The order of the levels of an exponential wall

In the continuum in three dimensions, H = −∇² + V(r) (ħ = 1, mass ½), with V(r) = 25e^r. A level's label starts with its number of radial nodes plus one. In what order do the lowest levels come, and how short a proof does each step have?

Bounds are rounded outwards (lower ones down, upper ones up), and each staircase's heights away from the curve that it bounds, sometimes with an extra margin. Gaps between levels come from the printed numbers.

At a fixed energy ε, the reduced radial function obeys w″ = Qw, with Q = ℓ(ℓ + 1)/r² + (V − ε). By Sturm's theorem its zeros count the sector's levels below ε, and raising Q can only remove zeros. So a staircase above Q can prove that one level is below ε, and a staircase below Q that the next is above. The table lists consecutive levels from a validated integration, with the running number of states, not counting spin. It then gives the uncertified kinetic energy, the gap to the next level, between the middles of their intervals and relative to the lower one's kinetic energy, a separating ε, and the fewest steps found for the two staircases, with at most 60 each and round radii.

level | E between | states | ⟨T⟩ | gap | ε | steps
1s | 49.356 and 49.357 | 1 | 9.61 | 133% | 56 | 5 + 2
1p | 62.13 and 62.14 | 4 | 15.2 | 75% | 68 | 8 + 6
2s | 73.491 and 73.492 | 5 | 20.8 | 4.0% | – | none found
1d | 74.318 and 74.319 | 10 | 20.9 | 54% | 78 | 11 + 5
2p | 85.627 and 85.628 | 13 | 26.7 | 2.3% | – | none found
1f | 86.243 and 86.244 | 20 | 26.6 | 41% | 90 | 11 + 6
3s | 97.191 and 97.192 | 21 | 32.8 | 1.5% | – | none found
2d | 97.678 and 97.679 | 26 | 32.7 | 1.2% | – | none found
1g | 98.058 and 98.059 | 35 | 32.4 | – | – | –

Three of these pairs of staircases are written out below. On a step of height ±k², let a be k times its length. Then y = w′/w becomes k(y + k tanh a)/(k + y tanh a) for +k², and k(y − k tan a)/(k + y tan a) for −k². w starts at zero, and the last step adds a zero if it's entered with y < −k. A wall is an infinitely high step, which starts w at zero or ends the count. Each row gives the radius where a step ends, its height (proved in interval arithmetic), a, the new y and the zeros so far. The proof itself uses unrounded a and y.

For 1p < 68, Q = 2/r² − 68 + 25e^r, and a staircase above Q must give at least one zero:
r | height | a | y | zeros
0.125 | wall | – | ∞ | 0
0.23 | 88.4 | 0.9872 | 12.43 | 0
0.34 | 1.3 | 0.1254 | 5.327 | 0
0.65 | −15.3 | 1.213 | −1.104 | 0
0.79 | −9.7 | 0.4360 | −3.061 | 0
0.98 | 0.7 | 0.1590 | −6.919 | 0
1.4 | 34.5 | 2.467 | 7.009 | 1
∞ | wall | – | – | 1

For 2s > 68, Q = 25e^r − 68, and a staircase below Q must give at most one zero:
r | height | a | y | zeros
0.21 | −43.1 | 1.379 | 1.277 | 0
0.63 | −37.2 | 2.562 | 6.111 | 1
0.79 | −21.1 | 0.7350 | 0.8894 | 1
0.93 | −13 | 0.5048 | −0.9705 | 1
1.1 | −4.7 | 0.3686 | −2.186 | 1
∞ | 7.1 | – | k ≈ 2.665 | 1

For 1d < 78, Q = 6/r² − 78 + 25e^r, and a staircase above Q must give at least one zero:
r | height | a | y | zeros
0.21 | wall | – | ∞ | 0
0.33 | 88.9 | 1.131 | 11.62 | 0
0.43 | 11.9 | 0.3450 | 6.027 | 0
0.53 | −7.1 | 0.2665 | 3.277 | 0
0.76 | −14.1 | 0.8636 | −0.5529 | 0
0.85 | −11.2 | 0.3012 | −1.679 | 0
0.94 | −7.2 | 0.2415 | −2.766 | 0
1.05 | −1.1 | 0.1154 | −4.158 | 0
1.2 | 9.2 | 0.4550 | −6.888 | 0
1.55 | 42.3 | 2.276 | 14.07 | 1
∞ | wall | – | – | 1

For 2p > 78, Q = 2/r² − 78 + 25e^r, and a staircase below Q must give at most one zero:
r | height | a | y | zeros
0.2 | 2.5 | 0.3162 | 5.166 | 0
0.83 | −29 | 3.393 | 3.037 | 1
1 | −17.8 | 0.7172 | −0.3947 | 1
1.2 | −8.1 | 0.5692 | −2.432 | 1
∞ | 6.3 | – | k ≈ 2.510 | 1

For 1f < 90, Q = 12/r² − 90 + 25e^r, and a staircase above Q must give at least one zero:
r | height | a | y | zeros
0.31 | wall | – | ∞ | 0
0.45 | 69 | 1.163 | 10.11 | 0
0.55 | 8.5 | 0.2915 | 5.513 | 0
0.65 | −6.9 | 0.2627 | 3.073 | 0
0.9 | −13.6 | 0.9220 | −0.8529 | 0
1 | −10 | 0.3162 | −2.070 | 0
1.1 | −4.9 | 0.2214 | −3.253 | 0
1.2 | 1.4 | 0.1183 | −4.605 | 0
1.35 | 13.1 | 0.5429 | −7.603 | 0
1.7 | 51.1 | 2.502 | 11.13 | 1
∞ | wall | – | – | 1

For 3s > 90, Q = 25e^r − 90, and a staircase below Q must give at most two zeros:
r | height | a | y | zeros
0.5 | −65.1 | 4.034 | 6.500 | 1
0.93 | −48.8 | 3.004 | 8.574 | 2
1.1 | −26.7 | 0.8784 | 0.7811 | 2
1.25 | −14.9 | 0.5790 | −1.539 | 2
1.4 | −2.8 | 0.2510 | −2.575 | 2
∞ | 11.3 | – | k ≈ 3.362 | 2